Three-index conditions on a few orbitals: F₂⁺, (13e, 8o)

The bond length is set to 1.28 Å. H is the Coulomb Hamiltonian of 13 electrons in the 8 natural orbitals of a ²B₃g CASSCF/cc-pVDZ solution, with 2 inner orbitals (1 ag, 1 b₁u) kept full. This finite model is defined by its integrals in double precision, and its lower bounds say nothing about the continuum.

Orbitals (D2h labels; main atomic weights):
1 (b₃u): π; F 2p 99%
2 (ag): mainly s (σ); F 2s 98%
3 (b₂g): π*; F 2p 100%
4 (b₁u): mainly s (σ); F 2s 93%
5 (b₂u): π; F 2p 100%
6 (ag): σ; F 2p 97%
7 (b₃g): π*; F 2p 100%
8 (b₁u): σ*; F 2p 89%

The determinant Φ with occupations |22222210⟩ and unpaired spins up lies at −198.1017 hartree. E is H's lowest doublet eigenvalue, in millihartree (mEh) from there, and −E will be called the correlation energy. On which orbitals must T1 and T2′ be imposed to mend the DQG lower bound?

Energy bounds are rounded outwards (lower ones down, upper ones up). The gaps and percentages that follow come from the printed numbers.

⟨H⟩ is linear in the one- and two-electron density matrices (the moments), so its minimum under conditions that every state obeys is a lower bound, here certified in interval arithmetic. The minimizing moments are called the optimum. With annihilators a, occupations n = a†a and their total N, ⟨B†B⟩ ≥ 0 for any linear combination B of monomials aa (D), a†a† (Q) or a†a (G). For aaa (T1) or a†aa (T2), the three-electron terms cancel in ⟨B†B + BB†⟩ ≥ 0. T2′ is ⟨B†B + CC†⟩ ≥ 0, where C is of type a†aa and B adds single annihilators to it. With S_z = S = 1/2, the sum rules are ⟨X(N↑ − 7)⟩ = ⟨X(N↓ − 6)⟩ = ⟨XS₊⟩ = 0 for X = 1 or a†a.

Full CI (21 ²B₃g functions) gives a state Ψ with the leading weights |22222210⟩ 0.924, |22221121⟩ 0.051, |22222012⟩ 0.020, |22022212⟩ 0.00097, |22202212⟩ 0.00094, |22212211⟩ 0.00059 and occupations 1.999, 1.999, 1.998, 1.997, 1.947, 1.908, 1.052, 0.100. Another doublet lies only about 4.1 mEh higher, so an optimum may resemble a mixture of states more than Ψ. Ψ proves E ≤ −128.942 and is numerically exact, so a lower bound's gap to that is its own slack. DQG gives E ≥ −135.86 in 0.2 s, a gap of 6.918 mEh, or 5.4% of the correlation energy.

Restricted to k orbitals, T1 and T2′ are matrices with one row for each operator, or C(2k,3) + 2k C(2k,2) + 2k rows. The DQG optimum, with (uncertified) occupations 1.998, 1.999, 1.978, 1.997, 1.941, 1.892, 1.078, 0.117, violates them by over 10⁻⁵ on 2 of the 28 pairs, 23 of the 56 triples and 56 of the 70 quadruples of orbitals. An eigenvalue is the least value of a condition's mean square over B with coefficients of norm 1. Each line below adds the conditions on one of the most violated sets to DQG, or on all sets of a size at once, as separate matrices.
orbitals | rows | lowest eigenvalue | E ≥ | DQG gap closed
{3,7} | 32 | −0.00045 | −135.84 | 0.3%
{4,7} | 32 | −0.00014 | −135.86 | 0%
{5,6,8} | 116 | −0.0033 | −135.21 | 9.4%
{3,5,7} | 116 | −0.00045 | −135.84 | 0.3%
{1,3,7} | 116 | −0.00045 | −135.84 | 0.3%
{5,6,7,8} | 288 | −0.0071 | −134.90 | 14%
{2,5,6,8} | 288 | −0.0034 | −135.17 | 10%
{4,5,6,8} | 288 | −0.0033 | −135.15 | 10%
{1,5,6,8} | 288 | −0.0033 | −134.89 | 14%
all pairs | 896 | – | −135.84 | 0.3%
all triples | 6496 | – | −135.10 | 11%

Now grow the best of those quadruples, 1, 5 [π], 6 [σ] and 8 [σ*], by adding each time the orbital that exposes the lowest eigenvalue. The DQG optimum violates T1 on the set. Take B₁ = a₆↓a₆↑a₅↓ and B₂ = a₈↓a₈↑a₅↓ (braces are anticommutators).
rounded mean of | Ψ | DQG
{B₁†, B₁} = n₅↓n₆↑n₆↓ + (1−n₅↓)(1−n₆↑)(1−n₆↓) = 1 − n₅↓ − n₆↑ − n₆↓ + n₅↓n₆↑ + n₅↓n₆↓ + n₆↑n₆↓ | 0.9273 | 0.9204
{B₂†, B₂} = n₅↓n₈↑n₈↓ + (1−n₅↓)(1−n₈↑)(1−n₈↓) | 0.0229 | 0.0250
{B₁†, B₂} = [n₅↓ + (1−n₅↓)]a†₆↑a†₆↓a₈↓a₈↑ = a†₆↑a†₆↓a₈↓a₈↑ | −0.1371 | −0.1532
In the last column the cross term's size exceeds the Cauchy–Schwarz limit √(0.9204×0.0250) = 0.1517. For B = B₁ + 6B₂, ⟨B†B + BB†⟩ = 0.9204 + 36×0.0250 − 12×0.1532 = −0.0180, against 0.1065 in Ψ.
The DQG optimum violates T2′ on the set. Take B₁ = a†₈↑a₆↓a₅↓ and B₂ = a†₆↑a₈↓a₅↓.
rounded mean of | Ψ | DQG
{B₁†, B₁} = n₅↓n₆↓(1−n₈↑) + (1−n₅↓)(1−n₆↓)n₈↑ = n₈↑ + n₅↓n₆↓ − n₅↓n₈↑ − n₆↓n₈↑ | 0.9246 | 0.9172
{B₂†, B₂} = n₅↓(1−n₆↑)n₈↓ + (1−n₅↓)n₆↑(1−n₈↓) | 0.0204 | 0.0225
{B₁†, B₂} = −[n₅↓ + (1−n₅↓)]a†₆↑a†₆↓a₈↓a₈↑ = −a†₆↑a†₆↓a₈↓a₈↑ | 0.1371 | 0.1532
In the last column the cross term's size exceeds the Cauchy–Schwarz limit √(0.9172×0.0225) = 0.1437. For B = B₁ − 5B₂, ⟨B†B + BB†⟩ = 0.9172 + 25×0.0225 − 10×0.1532 = −0.0523, against 0.0636 in Ψ. With 288 rows on {1,5,6,8} (0.3 s), E ≥ −134.89: 14% of the DQG gap is closed.

Adding orbital 2, 3, 4 or 7 would expose an eigenvalue of −0.00025, −0.00036, −0.00093 or −0.0065, so 7 [π*] is next. The previous optimum violates T1 on the enlarged set. Take B₁ = a₆↓a₆↑a₅↓, B₂ = a₈↓a₈↑a₅↓ and B₃ = a₈↓a₇↓a₆↑.
rounded mean of | Ψ | optimum
{B₁†, B₁} = n₅↓n₆↑n₆↓ + (1−n₅↓)(1−n₆↑)(1−n₆↓) = 1 − n₅↓ − n₆↑ − n₆↓ + n₅↓n₆↑ + n₅↓n₆↓ + n₆↑n₆↓ | 0.9273 | 0.9204
{B₂†, B₂} = n₅↓n₈↑n₈↓ + (1−n₅↓)(1−n₈↑)(1−n₈↓) | 0.0229 | 0.0274
{B₃†, B₃} = n₆↑n₇↓n₈↓ + (1−n₆↑)(1−n₇↓)(1−n₈↓) | 0.0202 | 0.0218
{B₁†, B₂} = [n₅↓ + (1−n₅↓)]a†₆↑a†₆↓a₈↓a₈↑ = a†₆↑a†₆↓a₈↓a₈↑ | −0.1371 | −0.1507
{B₁†, B₃} = −[n₆↑ + (1−n₆↑)]a†₅↓a†₆↓a₈↓a₇↓ = −a†₅↓a†₆↓a₈↓a₇↓ | −0.1341 | −0.1454
{B₂†, B₃} = [n₈↓ + (1−n₈↓)]a†₅↓a†₈↑a₇↓a₆↑ = a†₅↓a†₈↑a₇↓a₆↑ | 0.0198 | 0.0196
For B = B₁ + 3B₂ + 4B₃, the last column gives ⟨B†B + BB†⟩ = 0.9204 + 9×0.0274 + 16×0.0218 − 6×0.1507 − 8×0.1454 + 24×0.0196 = −0.0812, against 0.0364 in Ψ.
The previous optimum violates T2′ on the enlarged set. Take B₁ = a†₈↑a₆↓a₅↓ and B₂ = a†₈↑a₈↓a₇↓.
rounded mean of | Ψ | optimum
{B₁†, B₁} = n₅↓n₆↓(1−n₈↑) + (1−n₅↓)(1−n₆↓)n₈↑ = n₈↑ + n₅↓n₆↓ − n₅↓n₈↑ − n₆↓n₈↑ | 0.9246 | 0.9174
{B₂†, B₂} = n₇↓(1−n₈↑)n₈↓ + (1−n₇↓)n₈↑(1−n₈↓) | 0.0198 | 0.0207
{B₁†, B₂} = [(1−n₈↑) + n₈↑]a†₅↓a†₆↓a₈↓a₇↓ = a†₅↓a†₆↓a₈↓a₇↓ | 0.1341 | 0.1454
In the last column the cross term's size exceeds the Cauchy–Schwarz limit √(0.9174×0.0207) = 0.1378. For B = B₁ − 6B₂, ⟨B†B + BB†⟩ = 0.9174 + 36×0.0207 − 12×0.1454 = −0.0822, against 0.0282 in Ψ. With 580 rows on {1,5,6,7,8} (0.4 s), E ≥ −134.05: 26% of the DQG gap is closed.

Adding orbital 2, 3 or 4 would expose an eigenvalue of −0.00032, −0.0051 or −0.00085, so 3 [π*] is next. The previous optimum violates T2′ on the enlarged set. For B = a†₃↑a₅↓a₃↓, {B†, B} = (1−n₃↑)n₃↓n₅↓ + n₃↑(1−n₃↓)(1−n₅↓) = n₃↑ − n₃↑n₃↓ − n₃↑n₅↓ + n₃↓n₅↓ has the mean 0.0001 in Ψ, but −0.0003 in that optimum. With 1,024 rows on {1,3,5,6,7,8} (0.6 s), E ≥ −131.12: 69% of the DQG gap is closed.

Adding orbital 2 or 4 would expose an eigenvalue of −0.00056 or −0.0012, so 4 [mainly s (σ)] is next. The previous optimum violates T2′ on the enlarged set. Take B₁ = a†₅↑a₇↓a₄↓, B₂ = a†₄↑a₇↓a₅↓ and B₃ = a†₄↑a₆↓a₄↓.
rounded mean of | Ψ | optimum
{B₁†, B₁} = n₄↓(1−n₅↑)n₇↓ + (1−n₄↓)n₅↑(1−n₇↓) = n₅↑ − n₄↓n₅↑ + n₄↓n₇↓ − n₅↑n₇↓ | 0.00214 | 0.00147
{B₂†, B₂} = (1−n₄↑)n₅↓n₇↓ + n₄↑(1−n₅↓)(1−n₇↓) | 0.00054 | 0.00055
{B₃†, B₃} = (1−n₄↑)n₄↓n₆↓ + n₄↑(1−n₄↓)(1−n₆↓) | 0.00026 | 0.00048
{B₁†, B₂} = −[n₇↓ + (1−n₇↓)]a†₄↑a†₄↓a₅↓a₅↑ = −a†₄↑a†₄↓a₅↓a₅↑ | −0.00071 | −0.00076
{B₁†, B₃} = −[n₄↓ + (1−n₄↓)]a†₄↑a†₇↓a₆↓a₅↑ = −a†₄↑a†₇↓a₆↓a₅↑ | −0.00052 | −0.00056
{B₂†, B₃} = [(1−n₄↑) + n₄↑]a†₅↓a†₇↓a₆↓a₄↓ = a†₅↓a†₇↓a₆↓a₄↓ | 0.00007 | −0.00012
For B = B₁ + B₂ + B₃, the last column gives ⟨B†B + BB†⟩ = 0.00147 + 0.00055 + 0.00048 − 2×0.00076 − 2×0.00056 − 2×0.00012 = −0.00038, against 0.00062 in Ψ. With 1,652 rows on {1,3,4,5,6,7,8} (1.2 s), E ≥ −130.128: 83% of the DQG gap is closed.

Orbital 2 [mainly s (σ)] comes last. With 2,496 rows on {1,2,3,4,5,6,7,8} (2.5 s), E ≥ −129.352: 94% of the DQG gap is closed, and 0.410 mEh (0.32% of the correlation energy) is left.

Leaving one orbital out loses part of the full gain, from DQG to T1 and T2′ on all orbitals:
orbital | occupation in Ψ | E ≥ | share of the full gain lost
1 [π] | 1.999 | −133.66 | 66%
2 [mainly s (σ)] | 1.999 | −130.128 | 12%
3 [π*] | 1.998 | −133.62 | 66%
4 [mainly s (σ)] | 1.997 | −130.768 | 22%
5 [π] | 1.947 | −134.78 | 83%
6 [σ] | 1.908 | −135.47 | 94%
7 [π*] | 1.052 | −134.41 | 78%
8 [σ*] | 0.100 | −135.52 | 95%

So 6 of the 8 orbitals, with 41% of the rows, bring 73% of what all 8 gain.